Anisotropic chiral Rabi model with a Stark term and a Kerr term: lowest level of a sector

A doublet (σz = ±1, σ₊ = σ₋† = |↑⟩⟨↓|) couples to untruncated oscillators a and b. In units of a's quantum,
H = a†a + 0.5b†b + 0.1σz − 0.25σz a†a + 0.1a†²a² + 0.4(aσ₊ + a†σ₋) + 0.8(b†σ₊ + bσ₋).
Enclose the lowest energy E among the states that H connects to |0,0,↑⟩ (no quanta in a, none in b).

Bounds are rounded outwards (lower ones down, upper ones up). Gaps, misses and percentage errors come from the printed numbers.

bσ₋ annihilates |0,0,↑⟩, and a†σ₋ and b†σ₊ alternately generate |0,0,↑⟩, |1,0,↓⟩, |1,1,↑⟩, |2,1,↓⟩, |2,2,↑⟩, …. In this chain d(n) = ⟨n|H|n⟩ and β(n) = ⟨n−1|H|n⟩², counting sites from 0.
|j,j,↑⟩: d(2j) = j + 0.5j + 0.1 − 0.25j + 0.1j(j−1) = 0.1j² + 1.15j + 0.1, β(2j) = 0.64j.
|j+1,j,↓⟩: d(2j+1) = (j+1) + 0.5j − 0.1 + 0.25(j+1) + 0.1j(j+1) = 0.1j² + 1.85j + 1.15, β(2j+1) = 0.16(j+1).
Thus d = 0.1, 1.15, 1.35, 3.1, 2.8, 5.25, 4.45, 7.6, … and β = 0, 0.16, 0.64, 0.32, 1.28, 0.48, 1.92, 0.64, ….

For any weight q > 0, a link can lower the energy by at most qψ(n)² + (β/q)ψ(n−1)², by a completed square. So H ≥ diag R, with R(n) = d(n) − q(n) − β(n+1)/q(n+1) and q(0) = 0. The weights q(2j) = j and q(2j+1) = 0.64(j+1) give
R(2j) = 0.1j² + 1.15j + 0.1 − j − 0.25 = 0.1j² + 0.15j − 0.15,
R(2j+1) = 0.1j² + 1.85j + 1.15 − 0.64(j+1) − 0.64 = 0.1j² + 1.21j − 0.13.
So R = −0.15, −0.13, 0.1, 1.18, 0.55, … and E ≥ R(0) = −0.15.

Now keep sites 0 to 4 exact. For the tail, q(2j) = 1.25j and q(2j+1) = 1.25(j+1) give
R(2j) = 0.1j² + 1.15j + 0.1 − 1.25j − 0.128 = 0.1j² − 0.1j − 0.028,
R(2j+1) = 0.1j² + 1.85j + 1.15 − 1.25(j+1) − 0.512 = 0.1j² + 0.6j − 0.612.
Beyond site 4, R(n) ≥ R(6) = 0.572 ≥ x = −0.1058, so there the pivots of H − x, eliminated inwards by p(n) = d(n) − x − β(n+1)/p(n+1), are at least q(n). From q(5) = 3.75, rounding down:
p(4): 2.9058 − 0.48/3.75 → 2.7778
p(3): 3.2058 − 1.28/2.7778 → 2.745
p(2): 1.4558 − 0.32/2.745 → 1.3392
p(1): 1.2558 − 0.64/1.3392 → 0.7779
p(0): 0.2058 − 0.16/0.7779 → 0.0001
All are positive, so E ≥ −0.1058. The state ψ = (100, −51, 31, −6, 2) has Σψ² = 13602 and Σdψ² = 1000 + 2991.15 + 1297.35 + 111.6 + 11.2 = 5411.3, and the links subtract 2(5100√0.16 + 1581√0.64 + 186√0.32 + 12√1.28) ≥ 6847.1, so ⟨H⟩ ≤ (5411.3 − 6847.1)/13602 ≤ −0.1055.

The coupling lowers the level by S = d(0) − E ≈ 0.206. Each row is a separate certificate, whose pivots keep more digits than the worked ones.
last site kept | lower (pivots) | upper (chain cut there) | gap/S | time
1 | −0.114 | −0.035 | 0.38 | 3 ms
2 | −0.1066 | −0.0983 | 0.040 | 4 ms
3 | −0.1059 | −0.1045 | 0.0068 | 3 ms
4 | −0.105712 | −0.105651 | 3.0e-4 | 3 ms
6 | −0.10569653 | −0.10569640 | 6.3e-7 | 3 ms
7 | −0.1056964865 | −0.1056964811 | 2.6e-8 | 4 ms

The bound −0.15 misses by 22% of S, of which 57% is ⟨R⟩ − R(0) and 43% the dropped squares. Uncertified, ⟨a†a⟩ ≈ 0.270, ⟨b†b⟩ ≈ 0.0731 and ⟨σz⟩ ≈ 0.606.

Second-order perturbation theory about site 0 gives 0.1 − 0.16/1.05 ≈ −0.05238, which is too high by 26% of S. Fourth order adds (0.16/1.05²)(0.16/1.05 − 0.64/1.25) ≈ −0.05219, and the sum, −0.10457, is too high by 0.55% of S.

With the couplings scaled by λ, new round weights, and the miss and S taken from each row's upper bound:
λ | bound from the least R | E | its miss/S
0.25 | 0.090000 | [0.090270, 0.090271] | 2.8%
0.5 | 0.05000 | [0.05854, 0.05855] | 21%
1.5 | −0.602 | [−0.451, −0.450] | 28%
2 | −1.250 | [−0.927, −0.926] | 32%
3 | −2.930 | [−2.117, −2.116] | 37%